Which operators carry a lower bound: 4 electrons in 6 orbitals of ZnOCl⁻ with its Zn–Cl bond stretched to 2.50 Å

ZnOCl⁻, bent to 120°, with its Zn–Cl bond stretched from 2.17 to 2.50 Å. It lies in the xy plane. Bond lengths in Å: Zn–O 1.63. We keep 4 electrons in 6 localized RHF/def2-SVP orbitals, and freeze the other 52. Filled in the mean field: 1 = σ(Zn–O), 2 = pz(O). Empty: 3 = σ*(Zn–O), 4 = pz(Zn), 5 = σ*(Zn–Cl), 6 = p(Zn).

Let a_p and b_p remove an up and a down electron from orbital p, and E_pq = a_p†a_q + b_p†b_q. Then H = Σ h_pq E_pq + ½ Σ (pq|rs) (E_pq E_rs − δ_qr E_ps) is defined by these rounded integrals, with h_pq = h_qp and (pq|rs) = (qp|rs) = (rs|pq). Any others are set to zero. That can drop small repulsion integrals, apart from their mean field, which we add to h. With that and the rounding, this H is only a model of the active space. Energies are in millihartree.
h11 = −2135, h22 = −1903, h33 = −1203, h44 = −801, h55 = −508, h66 = −738, h13 = 498, h15 = −38, h16 = 86, h24 = 300, h35 = 115, h36 = −41, h56 = 80
(11|11) = 642, (11|22) = 565, (11|33) = 469, (11|44) = 343, (11|55) = 296, (11|66) = 336, (22|22) = 678, (22|33) = 436, (22|44) = 327, (22|55) = 261, (22|66) = 319, (33|33) = 387, (33|44) = 320, (33|55) = 284, (33|66) = 314, (44|44) = 352, (44|55) = 295, (44|66) = 310, (55|55) = 333, (55|66) = 292, (66|66) = 344
(12|12) = 56, (13|13) = 132, (14|14) = 21, (15|15) = 21, (16|16) = 20, (23|23) = 22, (24|24) = 60, (25|25) = 5, (26|26) = 10, (34|34) = 45, (35|35) = 39, (36|36) = 36, (45|45) = 21, (46|46) = 20, (56|56) = 22
(11|13) = −166, (11|15) = 3, (11|16) = −26, (11|24) = −81, (11|35) = −70, (11|36) = −33, (11|56) = −17, (22|13) = −174, (22|15) = 17, (22|16) = −30, (22|24) = −137, (22|35) = −59, (22|36) = −44, (22|56) = −20, (33|13) = −94, (33|15) = 7, (33|16) = −10, (33|24) = −48, (33|35) = −37, (33|36) = −17, (33|56) = −13, (44|13) = −4, (44|16) = −4, (44|24) = 3, (44|35) = −3, (44|36) = −3, (44|56) = −3, (55|13) = 5, (55|15) = 7, (55|24) = 6, (55|35) = 19, (66|13) = −11, (66|15) = 5, (66|16) = 5, (66|24) = −8, (66|36) = 4, (66|56) = −3
(12|23) = −16, (12|34) = 29, (12|45) = −4, (12|46) = −9, (13|15) = −26, (13|16) = 10, (13|24) = 71, (13|35) = 26, (13|36) = 25, (13|56) = 7, (14|23) = 16, (14|25) = −3, (14|26) = −5, (14|34) = 23, (14|45) = 6, (15|24) = −12, (15|35) = 13, (15|36) = −6, (16|24) = 4, (16|36) = 18, (16|56) = 8, (23|25) = −5, (23|26) = −6, (23|34) = 5, (23|45) = 4, (24|35) = 18, (24|36) = 10, (24|56) = 5, (25|45) = 4, (26|34) = −4, (26|46) = 3, (34|45) = 9, (35|36) = −4, (35|56) = 5, (36|56) = 14

E₀ is the lowest energy of this finite-basis H for 4 electrons with total spin 0. ⟨H⟩ is linear in the moments γ_pq = ⟨E_pq⟩ and Γ(pq|rs) = ⟨E_pq E_rs⟩ − δ_qr γ_ps, the spin-free one- and two-electron reduced density matrices (RDMs). As H is real, we can take the state to be real, with γ_pq = γ_qp and Γ(pq|rs) = Γ(rs|pq) = Γ(qp|sr). Minimizing ⟨H⟩ over all values of the moments that meet a chosen set of necessary conditions is a semidefinite program, and gives a lower bound (the variational 2-RDM method, or bootstrap).

Our operators are the excitations E_pq, the triplet excitations M_pq = √6 b_p†a_q, the singlet pairs S_pq = b_q a_p + b_p a_q, the triplet pairs T_pq = √6 a_q a_p, the hole pairs S† and T†, and c_p = √2 a_p and c†. The square roots only clear fractions. Averaging a state over all directions of its spin leaves γ and Γ unchanged, so we always do so, for trial states too. Then γ and Γ determine the averages of our operators' products. Normal ordering gives
⟨E_pq†E_rs⟩ = δ_pr γ_qs + Γ(qp|rs)
⟨M_pq†M_rs⟩ = 3δ_pr γ_qs − Γ(qp|rs) − 2Γ(qs|rp)
⟨T_pq†T_rs⟩ = Γ(pr|qs) − Γ(ps|qr)

The N-representability conditions that we impose are:
- Sum rules, two for the number of electrons and one for the total spin: R = Σ γ_pp − 4, R_pq = Σ_r Γ(pq|rr) − 3γ_pq and V_pq = Σ_r Γ(pr|rq) are zero.
- Box bounds: 0 ≤ γ_pp ≤ 2, 0 ≤ Γ(pp|qq) ≤ 4, and any other γ is within ±1 and Γ within ±2.
- ⟨A†A⟩ ≥ 0 for each single operator A above.
- The square O†O has ⟨O†O⟩ ≥ 0 for every real combination O of the operators in a chosen basis, so that their moment matrix ⟨A†B⟩ is positive semidefinite. It has a block for each type of operator, and the constant 1 counts as type E. Complete blocks give the P (S, T), Q (S†, T†) and G (E, M) conditions.

This H is small enough to diagonalize, so we do that first. To make a trial state, we take the main kets of the exact lowest state, and optimize and round their amplitudes. This trial state, which we don't normalize, gives an upper bound. In its kets, pq creates the singlet pair a_p†b_q† + a_q†b_p†, and pp creates a_p†b_p†.
ψ = 500|11 22⟩ − 53|22 33⟩ − 32|11 44⟩ + 26|11 24⟩ − 24|13 24⟩ − 16|11 33⟩ + 10|12 34⟩ − 10|22 36⟩ + 7|13 44⟩ − 7|16 24⟩ + 7|22 35⟩ − 7|22 66⟩ + 6|16 22⟩ − 6|22 44⟩ + 6|24 33⟩ + 5|13 22⟩ − 5|22 55⟩ − 3|11 66⟩ + 3|15 22⟩ + 3|24 36⟩ + 3|33 44⟩ + 2|11 35⟩ − 2|12 45⟩ + 2|15 24⟩ + 2|16 44⟩ − |12 46⟩
Its energy is U ≈ −4644.551, and its correlation energy, counted from its first ket, is 37. The orbitals hold 1.96, 1.97, 0.04, 0.03, 0.00 and 0.00 electrons. By the gap we mean U minus the lower bound, and by a gain or loss a rise or fall of the lower bound. We also use E₀ to judge our progress and decide when to stop.

We start with all 157 operators in the basis. The bound is then −4645.289, and the gap is 0.738. Adding the T1 and T2 conditions as well, ⟨O†O + OO†⟩ ≥ 0 for every cubic O, would leave 0.120. The question is which of our operators the bound needs, if we let the gap grow to a limit of about 11. Choices are made before rounding, and ties or very near ties are broken arbitrarily. Gains, losses and computed bounds follow from the rounded gaps, so a very small gain or loss shows as zero. Moments, matrix entries, weights and other diagnostics are each rounded from unrounded values, so they can disagree in the last digits, or show as zero when small. Numbers are computed in floating point unless they are called proved. Proved bounds are rounded outwards, and the windows between them come from the printed numbers, as do percentages. By the minimizer we mean the optimal moments, taken near their analytic centre if they aren't unique.

Leaving aside the smallest blocks:
block | operators | gap without it | gap with no other block
E | 37 | 78.9 | 42.6
M | 36 | 1.279 | 238.7
S | 21 | 2.196 | 3429
S† | 21 | 1.589 | 3773
T | 15 | 1.031 | 8535
T† | 15 | 0.738 | 8651

The dual solution is a certificate: it writes ⟨H⟩ as the bound plus nonnegative terms, such as weighted squares. A term's slack is its value in ψ, so the slacks add up to the gap and show where the bound, or ψ, falls short. In a tight certificate, an operator's square can therefore have a large weight only if the operator nearly annihilates ψ. A certificate's split into squares isn't unique, so squares that we quote in different places can come from different splits.

These are some of the certificate's main squares:
weight | operator | slack
274 | E13 + 0.6 E36 + 0.34 E24 + 0.72 + … | 0.32
74 | E24 − 0.16 E11 − 0.15 E22 + 0.5 + … | 0.07
68 | E34 + 0.86 E12 − 0.71 E46 + 0.57 E45 + … | 0.07
51 | S33 − 0.87 S16 − 0.71 S15 + 0.4 S13 + … | 0.02
39 | M24 + 0.58 M13 + 0.31 M36 − 0.21 M33 + … | 0.02
32 | S11† + 0.51 S22† − 0.3 S13† − 0.18 S24† + … | 0.02
Since E13 takes an electron from the nearly empty σ*(Zn–O), it nearly annihilates ψ, and its square averages to only 0.051 there.
Since E24 takes an electron from the nearly empty pz(Zn), it nearly annihilates ψ, and its square averages to only 0.047 there.

Losses from leaving out sum rules instead: the R_pp → 0.000; the other R_pq → 0.000; the spin rules → 0.245; all but R → 0.663.

We first remove the whole of blocks T†, c and c†, which leaves a gap of 0.738. We then try removing each operator in turn, and drop E41, E55, E56, E63, E66, M12, M21, M25, M45, M46, M54, M55, M56, M62, M63, M64, M65, S25, S12†, S14†, S15†, S16†, S23†, S25†, S26†, S34†, S45†, S46† and S56†, which add little. That leaves a gap of 0.791. From here we remove one operator at a time. Removing an operator is like adding an infinite ε to its diagonal entry in the moment matrix. As ε grows, the bound falls at the rate Z, the operator's diagonal entry in the certificate's Gram matrix. But Z shrinks as other operators take over, at first over the range r = −Z/(dZ/dε). So Zr is a rough guide to the loss. It is usually too low, and far too low if the others can't take over fully. One extra solve gives Z and r for every operator, from the interior-point solver's Hessian on the central path at a barrier weight of gap/200. The first time, we try every removal by solving again. After that we try the four with the least Zr, five at random, and those that lost least when last tried. We take the one that loses least, and the tables show it with a random sample of the others that we tried.

Next we remove these, with the gap after each: M35 → 0.795; M43 → 0.801; E43 → 0.804; M53 → 0.814; M52 → 0.826; M33 → 0.840; M66 → 0.853; M36 → 0.859; M44 → 0.864; E53 → 0.880; E44 → 0.896; M61 → 0.920.

With 89 operators left, the gap is 0.920. We try 10 removals, and show 6.
operator | Z | r | Zr | loss
E13 | 267 | 0.093 | 25 | 33.4
E15 | 109 | 0.0011 | 0.12 | 1.004
M16 | 12 | 0.0015 | 0.018 | 0.029
S55† | 0.0082 | 2.4 | 0.020 | 0.024
T35 | 10 | 0.00066 | 0.007 | 0.024
T45 | 73 | 0.0012 | 0.088 | 0.207
We remove T35, which takes a triplet pair from σ*(Zn–O) and σ*(Zn–Cl).
The new minimizer has Γ(23|45) = −0.0019 (0.0004 in ψ; coefficient 8 in ⟨H⟩, counting every term with this moment) and Γ(25|43) = 0.0022 (0.0004 in ψ; coefficient 0 in ⟨H⟩). For A = T35 and B = T24,
⟨A†A⟩ = Γ(33|55) − Γ(35|53) = 0.0000
⟨A†B⟩ = Γ(23|45) − Γ(25|43) = −0.0042, ⟨B†B⟩ = Γ(22|44) − Γ(24|42) = 0.003
So O = A + 0.7B has ⟨O†O⟩ = −0.0044, against 0.0016 in ψ.

Next we remove S55†, which leaves a gap of 0.969.

With 87 operators left, the gap is 0.969. We try 15 removals, and show 7.
operator | Z | r | Zr | loss
E65 | 16 | 0.0016 | 0.026 | 0.080
M16 | 12 | 0.0014 | 0.017 | 0.028
M22 | 4.8 | 0.047 | 0.23 | 0.261
M42 | 0.14 | 2.0 | 0.28 | 0.440
S26 | 38 | 0.0024 | 0.091 | 0.198
T34 | 17 | 0.0049 | 0.083 | 0.053
T46 | 69 | 0.0039 | 0.27 | 0.115
We remove M16, which moves an electron from p(Zn) to σ(Zn–O) and flips its spin.
The new minimizer has γ36 = 0.0087 (0.0080 in ψ; coefficient −82 in ⟨H⟩) and Γ(11|66) = 0.0020 (0.0011 in ψ). For A = M16, B = M13, C = M31 and D = M42,
⟨A†A⟩ = 3γ66 − 2Γ(11|66) − Γ(16|61) = 0.00431
⟨A†B⟩ = 3γ36 − 2Γ(11|36) − Γ(13|61) = 0.01534, ⟨B†B⟩ = 3γ33 − 2Γ(11|33) − Γ(13|31) = 0.0760
⟨A†C⟩ = −3Γ(13|16) = 0.1002, ⟨B†C⟩ = −3Γ(13|13) = 0.6209, ⟨C†C⟩ = 3γ11 − 2Γ(11|33) − Γ(13|31) = 5.82
⟨A†D⟩ = −2Γ(14|26) − Γ(16|24) = −0.007, ⟨B†D⟩ = −Γ(13|24) − 2Γ(14|23) = 0.137, ⟨C†D⟩ = −2Γ(12|43) − Γ(13|42) = 0.02, ⟨D†D⟩ = 3γ22 − 2Γ(22|44) − Γ(24|42) = 5.83
So O = A − 0.66B + 0.05C + 0.02D has ⟨O†O⟩ = −0.00077, against 0.0011 in ψ.

Next we remove E52, which leaves a gap of 1.034.

With 85 operators left, the gap is 1.034. We try 10 removals, and show 6.
operator | Z | r | Zr | loss
E23 | 55 | 0.023 | 1.3 | 1.319
E54 | 1.0 | 0.022 | 0.022 | 0.034
M11 | 2.0 | 0.038 | 0.076 | 0.127
M15 | 32 | 0.0016 | 0.051 | 0.046
S34 | 80 | 0.0058 | 0.46 | 0.535
T15 | 11 | 0.0015 | 0.017 | 0.046
We remove E54, which moves an electron from pz(Zn) to σ*(Zn–Cl).

Next we remove M15, which leaves a gap of 1.100.

With 83 operators left, the gap is 1.100. We try 10 removals, and show 7.
operator | Z | r | Zr | loss
E46 | 11 | 0.0024 | 0.026 | 0.071
E65 | 12 | 0.0016 | 0.019 | 0.053
M23 | 3.7 | 0.013 | 0.048 | 0.150
M51 | 0.010 | 3.6 | 0.036 | 0.045
S15 | 41 | 0.0032 | 0.13 | 0.979
T15 | 10 | 0.0016 | 0.016 | 0.031
T56 | 60 | 0.0013 | 0.078 | 0.142
We remove T15, which takes a triplet pair from σ(Zn–O) and σ*(Zn–Cl).
The new minimizer has Γ(11|35) = −0.0003 (−0.0019 in ψ; coefficient −140 in ⟨H⟩) and Γ(13|51) = −0.0019 (−0.0007 in ψ; coefficient −52 in ⟨H⟩). For A = T15, B = T24 and C = T13,
⟨A†A⟩ = Γ(11|55) − Γ(15|51) = 0.0004
⟨A†B⟩ = Γ(12|54) − Γ(14|52) = 0.0014, ⟨B†B⟩ = Γ(22|44) − Γ(24|42) = 0.0022
⟨A†C⟩ = Γ(11|35) − Γ(13|51) = 0.0016, ⟨B†C⟩ = Γ(12|34) − Γ(14|32) = −0.0041, ⟨C†C⟩ = Γ(11|33) − Γ(13|31) = 0.008
So O = A − 0.9B − 0.5C has ⟨O†O⟩ = −0.0036, against 0.00012 in ψ.

Next we remove these, with the gap after each: M51 → 1.168; S24† → 1.214; S36† → 1.277.

With 79 operators left, the gap is 1.277. We try 11 removals, and show 8.
operator | Z | r | Zr | loss
E33 | 22 | 0.014 | 0.31 | 0.650
E46 | 8.3 | 0.0025 | 0.021 | 0.067
E62 | 0.032 | 1.4 | 0.045 | 0.062
E65 | 12 | 0.0021 | 0.025 | 0.124
M32 | 0.11 | 1.4 | 0.15 | 0.247
S56 | 151 | 0.00026 | 0.039 | 28.63
S13† | 3.3 | 0.027 | 0.089 | 0.151
S22† | 8.6 | 0.034 | 0.29 | 0.755
We remove E62, which moves an electron from pz(O) to p(Zn).
The new minimizer has Γ(14|41) = −0.0280 (−0.0264 in ψ; coefficient 21 in ⟨H⟩) and Γ(14|32) = −0.0036 (−0.0024 in ψ; coefficient 32 in ⟨H⟩). For A = E14, B = E23, C = E34 and D = E62,
⟨A†A⟩ = γ44 + Γ(14|41) = 0.00395
⟨A†B⟩ = Γ(14|32) = −0.00356, ⟨B†B⟩ = γ33 + Γ(23|32) = 0.00573
⟨A†C⟩ = Γ(14|43) = 0.00732, ⟨B†C⟩ = Γ(23|43) = −0.0023, ⟨C†C⟩ = γ44 + Γ(34|43) = 0.0311
⟨A†D⟩ = Γ(14|26) = 0.0407, ⟨B†D⟩ = Γ(23|26) = 0.004, ⟨C†D⟩ = Γ(26|34) = 0.001, ⟨D†D⟩ = γ22 + Γ(26|62) = 1.96
So O = A + 0.5B − 0.2C − 0.02D has ⟨O†O⟩ = −0.00032, against 0.00063 in ψ.

Next we remove these, with the gap after each: E46 → 1.414; M34 → 1.474; S66† → 1.551; S35† → 1.650; M26 → 1.755; M14 → 1.781; M23 → 1.781; M32 → 1.781; M41 → 1.781.

With 69 operators left, the gap is 1.781. We try 11 removals, and show 6.
operator | Z | r | Zr | loss
E11 | 29 | 0.027 | 0.78 | 1.25
E24 | 108 | 0.063 | 6.8 | 18.78
E64 | 3.0 | 0.020 | 0.060 | 0.092
M11 | 1.0 | 0.037 | 0.037 | 0.083
S13† | 3.3 | 0.031 | 0.10 | 0.137
T13 | 8.0 | 0.014 | 0.11 | 0.561
We remove M11, which flips the spin in σ(Zn–O).

Next we remove E64, which leaves a gap of 1.946.

With 67 operators left, the gap is 1.946. We try 12 removals, and show 9.
operator | Z | r | Zr | loss
E12 | 22 | 0.019 | 0.42 | 0.409
E16 | 80 | 0.0034 | 0.27 | 0.220
E25 | 92 | 0.010 | 0.92 | 5.16
E34 | 26 | 0.0082 | 0.21 | 0.553
E65 | 14 | 0.0022 | 0.031 | 0.234
S56 | 160 | 0.00042 | 0.067 | 28.9
S44† | 0.12 | 2.5 | 0.30 | 0.584
T16 | 6.4 | 0.0035 | 0.022 | 0.128
T45 | 115 | 0.0052 | 0.60 | 0.674
We remove T16, which takes a triplet pair from σ(Zn–O) and p(Zn). That makes the constant matter more: its loss rises from 7.62 to 16.87.
The new minimizer has Γ(16|65) = 0.006 (0.000 in ψ; coefficient 16 in ⟨H⟩), Γ(15|66) = −0.006 (0.000 in ψ; coefficient 10 in ⟨H⟩), Γ(11|66) = 0.003, Γ(16|61) = 0.000, Γ(55|66) = 0.000 and Γ(56|65) = 0.000. For O = T56 + 0.9 T16,
⟨O†O⟩ = [Γ(55|66) − Γ(56|65)] + 0.81[Γ(11|66) − Γ(16|61)] + 1.8[Γ(15|66) − Γ(16|65)] = 0.0000 + 0.0024 − 0.0216 = −0.0192, against 0.0002 in ψ.

Next we remove S13†, which leaves a gap of 2.203.

With 65 operators left, the gap is 2.203. We try 12 removals, and show 6.
operator | Z | r | Zr | loss
E65 | 14 | 0.0032 | 0.045 | 0.224
M22 | 3.8 | 0.076 | 0.29 | 0.268
M24 | 24 | 0.028 | 0.67 | 0.557
S23 | 8.2 | 0.012 | 0.10 | 0.497
S66 | 119 | 0.030 | 3.6 | 193.5
T46 | 74 | 0.0086 | 0.64 | 0.274
We remove E65, which moves an electron from σ*(Zn–Cl) to p(Zn). That makes the constant matter more: its loss rises from 58.4 to 87.5.
The new minimizer has Γ(15|56) = 0.009 (0.000 in ψ; coefficient 0 in ⟨H⟩), γ55 = 0.001, Γ(15|51) = 0.000 and Γ(56|65) = −0.001. For O = E65 − 0.9 E15,
⟨O†O⟩ = [γ55 + Γ(56|65)] + 0.81[γ55 + Γ(15|51)] − 1.8Γ(15|56) = 0.0000 + 0.0008 − 0.0162 = −0.0154, against 0.0017 in ψ.

With 64 operators left, the gap is 2.427. We try 17 removals, and show 9.
operator | Z | r | Zr | loss
E16 | 94 | 0.0080 | 0.75 | 30.1
M13 | 6.8 | 0.022 | 0.15 | 0.259
M22 | 4.2 | 0.079 | 0.33 | 0.264
S26 | 29 | 0.0028 | 0.081 | 20.55
S56 | 169 | 0.00062 | 0.10 | 93.1
T14 | 23 | 0.021 | 0.48 | 28.2
T25 | 59 | 0.0077 | 0.45 | 20.57
T26 | 55 | 0.0063 | 0.35 | 20.29
T56 | 35 | 0.0044 | 0.15 | 0.271
We remove M13, which moves an electron from σ*(Zn–O) to σ(Zn–O) and flips its spin.
The new minimizer has Γ(14|23) = 0.021 (0.052 in ψ; coefficient 32 in ⟨H⟩) and Γ(11|33) = 0.027 (0.019 in ψ). For A = M13, B = M24, C = M31 and D = M42,
⟨A†A⟩ = 3γ33 − 2Γ(11|33) − Γ(13|31) = 0.071
⟨A†B⟩ = −2Γ(12|43) − Γ(13|42) = 0.014, ⟨B†B⟩ = 3γ44 − 2Γ(22|44) − Γ(24|42) = 0.044
⟨A†C⟩ = −3Γ(13|13) = 0.623, ⟨B†C⟩ = −Γ(13|24) − 2Γ(14|23) = 0.183, ⟨C†C⟩ = 3γ11 − 2Γ(11|33) − Γ(13|31) = 5.81
⟨A†D⟩ = −Γ(13|24) − 2Γ(14|23) = 0.183, ⟨B†D⟩ = −3Γ(24|24) = 0.41, ⟨C†D⟩ = −2Γ(12|43) − Γ(13|42) = 0.01, ⟨D†D⟩ = 3γ22 − 2Γ(22|44) − Γ(24|42) = 5.82
So O = A + 0.7B − 0.13C − 0.1D has ⟨O†O⟩ = −0.020, against 0.018 in ψ.

Next we remove these, with the gap after each: T56 → 2.895; T36 → 2.910; M42 → 3.17; M31 → 3.23; M22 → 3.41; M24 → 3.41; T12 → 3.72.

With 56 operators left, the gap is 3.72. We try 14 removals, and show 7.
operator | Z | r | Zr | loss
E35 | 113 | 0.024 | 2.7 | 32.6
S36 | 186 | 0.017 | 3.2 | 55.1
S44† | 0.10 | 2.5 | 0.25 | 0.48
T14 | 2.9 | 0.014 | 0.041 | 28.0
T23 | 5.1 | 0.021 | 0.11 | 0.27
T34 | 8.0 | 0.022 | 0.18 | 16.03
T46 | 12 | 0.0051 | 0.061 | 44.1
We remove T23, which takes a triplet pair from pz(O) and σ*(Zn–O). That makes E42 matter more: its loss rises from 17.68 to 146.5.
The new minimizer has Γ(24|35) = −0.04 (0.00 in ψ; coefficient 36 in ⟨H⟩) and Γ(25|34) = 0.04 (0.00 in ψ; coefficient 0 in ⟨H⟩). For A = T45, B = T23 and C = T46,
⟨A†A⟩ = Γ(44|55) − Γ(45|54) = 0.00
⟨A†B⟩ = Γ(24|35) − Γ(25|34) = −0.08, ⟨B†B⟩ = Γ(22|33) − Γ(23|32) = 0.09
⟨A†C⟩ = Γ(44|56) − Γ(45|64) = 0.00, ⟨B†C⟩ = Γ(24|36) − Γ(26|34) = −0.07, ⟨C†C⟩ = Γ(44|66) − Γ(46|64) = 0.00
So O = A + 0.9B + 0.9C has ⟨O†O⟩ = −0.18, against 0.069 in ψ.

Next we remove these, with the gap after each: T13 → 4.47; T24 → 4.47; S44† → 4.85; E32 → 5.70; E51 → 7.04; S22† → 8.19; S11† → 9.70; S33† → 9.70.

Every removal that we try now would take the gap past our limit, so we stop. A check of all the removals shows that the cheapest, of S14, would raise it to 13.80. We end with these 47 operators, for which the bound is −4654.25 and the gap is 9.70:
Block E: all but E32, E41, E43, E44, E46, E51, E52, E53, E54, E55, E56, E62, E63, E64, E65 and E66
Block S: all but S25
Block T: T14, T25, T26, T34, T45, T46

Losses don't add. Two operators that can stand in for each other lose more together than the sum, and two that need each other lose less. We try a random 40 of the 735 pairs that share an orbital or a block. These are the three that lose most relative to the sum, the two that lose least, and two more at random:
A | B | without A | without B | without both
E11 | E12 | 123.3 | 97.5 | 160.0
E15 | S56 | 108.6 | 169.3 | 376
E23 | S36 | 18.04 | 119.3 | 205.5
E25 | E33 | 32.6 | 28.8 | 113.9
E45 | T46 | 24.5 | 44.1 | 52.9
S14 | S36 | 4.10 | 119.3 | 131.2
T25 | T46 | 21.2 | 44.1 | 77.0

The sum-of-squares certificate for the conditions that we chose, rounded to rational numbers and verified in exact arithmetic, proves E₀ ≥ −4654.25. These are some of its main squares:
weight | operator | slack
256 | E13 + 0.55 E35 − 0.47 E22 + 1.79 + … | 1.1
166 | S34 + 0.16 S23 + 0.13 S14 + 0.09 S12 + … | 0.1
94 | E16 + 0.32 E24 − 0.31 E22 + 0.91 + … | 0.2
88 | S44 + 0.25 S24 + 0.13 S33 + 0.12 S13 + … | 0.6
84 | E24 − 0.4 E22 + 0.1 E31 + 0.76 + … | 0.5
46 | E12 + 0.81 E34 + 0.59 E21 − 0.43 E23 + … | 1.3
To see why S34 and S12 go together, note that S34|13 24⟩ = S12|11 22⟩ and S34|12 34⟩ = −2 S12|11 22⟩. In ψ, |13 24⟩, |12 34⟩ and |11 22⟩ have amplitudes −24, 10 and 500, so they cancel in S34 + 0.088 S12. Its square averages to 0.0011 in ψ, against 0.016 for S34 alone.

With the trial state, we have proved −4654.25 ≤ E₀ ≤ −4644.55, a window of 9.70, or 26% of ψ's correlation energy. Our earlier diagonalization gave E₀ ≈ −4644.66, so the lower bound is off by 9.59 and the upper by 0.11.